Order of two Bloch levels at M in a hexagonal lattice with space group P6₃mc

A particle in the infinite continuum has H = −∇² + V, with

V = 0.2 C₁ − 0.2 C₂
C₁ = [sin x − sin y − sin(x − y)] sin z
C₂ = [cos x + cos y + cos(x − y)] sin 2z

The coordinates are the phases bᵢ·r of the cell's reciprocal basis, so ∇² = ∂x² + ∂x∂y + ∂y² + 0.5∂z², with energies in units of ħ²b₁²/2m. Reciprocal vectors G = (h, j, l) have integer entries, and |G|² = h² + hj + j² + 0.5l².

At Bloch vector k = (1/2, 0, 0), sector A is even under (x, y, z) → (x, x − y, z), and odd under (−x, −x + y, z + π). Sector B is even under (−x, −x + y, z + π) and (x, x − y, z). Bound their lowest levels, E_A and E_B, and Δ = E_B − E_A.

Bounds are rounded outwards (lower ones down, upper ones up), and each term in a sum's upper bound is rounded up. Percentages, and bounds on Δ for this V, come from the printed numbers.

Term by term V ≥ −(0.2×3 + 0.2×3) = −1.2, and subdividing the cell proves V ≥ v = −0.711.

Sector A has symmetrized waves of kinetic energy 0.25, 0.75, 0.75, …, of which eight are needed.

function | kinetic energy t | mean square
f₁ = sin(x/2) | 0.25 | 1/2
f₂ = cos(x/2) sin z | 0.75 | 1/4
f₃ = cos(x/2 − y) sin z | 1.25 | 1/4
f₄ = cos(3x/2 − y) sin z + cos(x/2 + y) sin z | 2.25 | 1/2
f₅ = sin(x/2) sin 2z | 2.25 | 1/4
f₆ = cos(3x/2) sin z | 2.75 | 1/4
f₇ = sin(3x/2 − y) sin 2z + sin(x/2 + y) sin 2z | 3.75 | 1/2
f₈ = sin(3x/2) sin 2z | 4.25 | 1/4

C₁f₁ = (1/2) f₂ − f₃ + (1/2) f₄ − (1/2) f₆
C₂f₁ = −(1/2) f₅ + (1/2) f₇ + (1/2) f₈
Vf₁ = 0.1 f₂ − 0.2 f₃ + 0.1 f₄ + 0.1 f₅ − 0.1 f₆ − 0.1 f₇ − 0.1 f₈

So f₁ has energy θ = 0.25, and squared couplings (after normalization) w₂ = 0.1²/2 = 0.005, w₃ = 0.2²/2 = 0.02, w₄ = 0.1² = 0.01, w₅ = 0.1²/2 = 0.005, w₆ = 0.1²/2 = 0.005, w₇ = 0.1² = 0.01 and w₈ = 0.1²/2 = 0.005. W = V − v is nonnegative with mean 0.711 in f₁, so Cauchy–Schwarz gives W ≥ |Wf₁⟩⟨Wf₁|/⟨f₁, Wf₁⟩ (Aronszajn). This rank-one term lifts the lowest level of −∇² + v from −0.461 to at least E, for any E between that and the next level, 0.039, at which Σ w/(t + v − E) ≤ 0.711²/(E + 0.461) − 0.711. At E = 0.02 the left side is 0.005/0.019 + 0.02/0.519 + 0.015/1.519 + 0.005/2.019 + 0.01/3.019 + 0.005/3.519 ≤ 0.264 + 0.039 + 0.010 + 0.003 + 0.004 + 0.002 = 0.322 and the right is at least 0.339, so E_A ≥ 0.02. V averages 0 in f₃, so f₁ + u f₃ has energy (0.25 − 0.2 u + 0.625 u²)/(1 + 0.5 u²), and u = 0.2 gives E_A ≤ 0.24.

Sector B starts at t = 0.25, 0.75, 0.75, …, of which eight are needed.

function | t | mean square
g₁ = cos(x/2) | 0.25 | 1/2
g₂ = sin(x/2) sin z | 0.75 | 1/4
g₃ = sin(3x/2 − y) sin z + sin(x/2 + y) sin z | 2.25 | 1/2
g₄ = cos(x/2) sin 2z | 2.25 | 1/4
g₅ = sin(3x/2) sin z | 2.75 | 1/4
g₆ = cos(x/2 − y) sin 2z | 2.75 | 1/4
g₇ = cos(3x/2 − y) sin 2z + cos(x/2 + y) sin 2z | 3.75 | 1/2
g₈ = cos(3x/2) sin 2z | 4.25 | 1/4

C₁g₁ = (1/2) g₂ − (1/2) g₃ + (1/2) g₅
C₂g₁ = (1/2) g₄ + g₆ + (1/2) g₇ + (1/2) g₈
Vg₁ = 0.1 g₂ − 0.1 g₃ − 0.1 g₄ + 0.1 g₅ − 0.2 g₆ − 0.1 g₇ − 0.1 g₈

Here θ = 0.25, and w₂ = 0.1²/2 = 0.005, w₃ = 0.1² = 0.01, w₄ = 0.1²/2 = 0.005, w₅ = 0.1²/2 = 0.005, w₆ = 0.2²/2 = 0.02, w₇ = 0.1² = 0.01 and w₈ = 0.1²/2 = 0.005. Now W has mean 0.711, and E = 0.02 lies between −0.461 and 0.039. The sum is 0.005/0.019 + 0.015/1.519 + 0.025/2.019 + 0.01/3.019 + 0.005/3.519 ≤ 0.264 + 0.010 + 0.013 + 0.004 + 0.002 = 0.293, against 0.711²/0.481 − 0.711 ≥ 0.339, so E_B ≥ 0.02. V averages 0 in g₂, so g₁ + u g₂ has energy (0.25 + 0.1 u + 0.375 u²)/(1 + 0.5 u²), and u = −0.2 gives E_B ≤ 0.25.

So far −0.22 ≤ Δ ≤ 0.23, which leaves the order open. Now let P project on a sector's n functions of least kinetic energy, listed above or not. Ritz's upper bound ignores the rest. Schur's lower bound keeps the couplings to them, but lowers V to −0.711 among them. Aronszajn's lowers W = V + 0.711 ≥ 0 to WP(PWP)⁻¹PW, and also bounds the second level, which Temple's inequality needs.

sector | n | Ritz (upper) | Schur | Aronszajn | Temple | (upper − best lower)/splitting | time
A | 1 | 0.25 | 0.01 | 0.02 | no bound | 2016% | 5 ms
A | 3 | 0.241 | 0.166 | 0.174 | 0.032 | 587% | 4 ms
A | 11 | 0.2127 | 0.2043 | 0.2045 | 0.1651 | 72% | 6 ms
A | 30 | 0.206126 | 0.206053 | 0.206054 | 0.205167 | 0.63% | 8 ms
A | 66 | 0.2060621 | 0.2060603 | 0.2060603 | 0.2060210 | 0.016% | 18 ms
A | 151 | 0.20606047 | 0.20606046 | 0.20606046 | 0.20606037 | 8.8×10⁻⁵% | 55 ms
B | 1 | 0.25 | 0.01 | 0.02 | no bound | 2016% | 25 ms
B | 4 | 0.240 | 0.209 | 0.210 | 0.070 | 263% | 4 ms
B | 10 | 0.232 | 0.212 | 0.213 | 0.115 | 167% | 5 ms
B | 24 | 0.217561 | 0.217460 | 0.217462 | 0.215822 | 0.87% | 6 ms
B | 56 | 0.217484 | 0.217469 | 0.217469 | 0.217123 | 0.13% | 12 ms
B | 128 | 0.21747048 | 0.21747046 | 0.21747046 | 0.21746985 | 0.00018% | 37 ms

Hence 0.01140999 ≤ Δ ≤ 0.01141002, and A is lower. Among all the levels at this k (uncertified), E_A is band 1 and E_B is band 2.

First-order perturbation theory gives Δ = 0, missing the splitting. Second order gives 0.25 − 0.005/0.5 − 0.02/1 − 0.015/2 − 0.005/2.5 − 0.01/3.5 − 0.005/4 ≈ 0.20639 for A, which is provably too high, by about 2.9% of |Δ|. For B it gives 0.25 − 0.005/0.5 − 0.015/2 − 0.025/2.5 − 0.01/3.5 − 0.005/4 ≈ 0.21839, which is provably too high, by about 8.1% of |Δ|.

With λV in place of V, the two unrounded second-order sums predict Δ ≈ 0.012 λ².

λ | predicted | certified Δ
−1 | 0.0120 | [0.0114, 0.0115]
0.25 | 0.000750 | [0.000748, 0.000749]
0.5 | 0.00300 | [0.00296, 0.00297]
1 | 0.0120 | [0.0114, 0.0115]
2 | 0.0480 | [0.0353, 0.0354]
4 | 0.192 | [0.0293, 0.0294]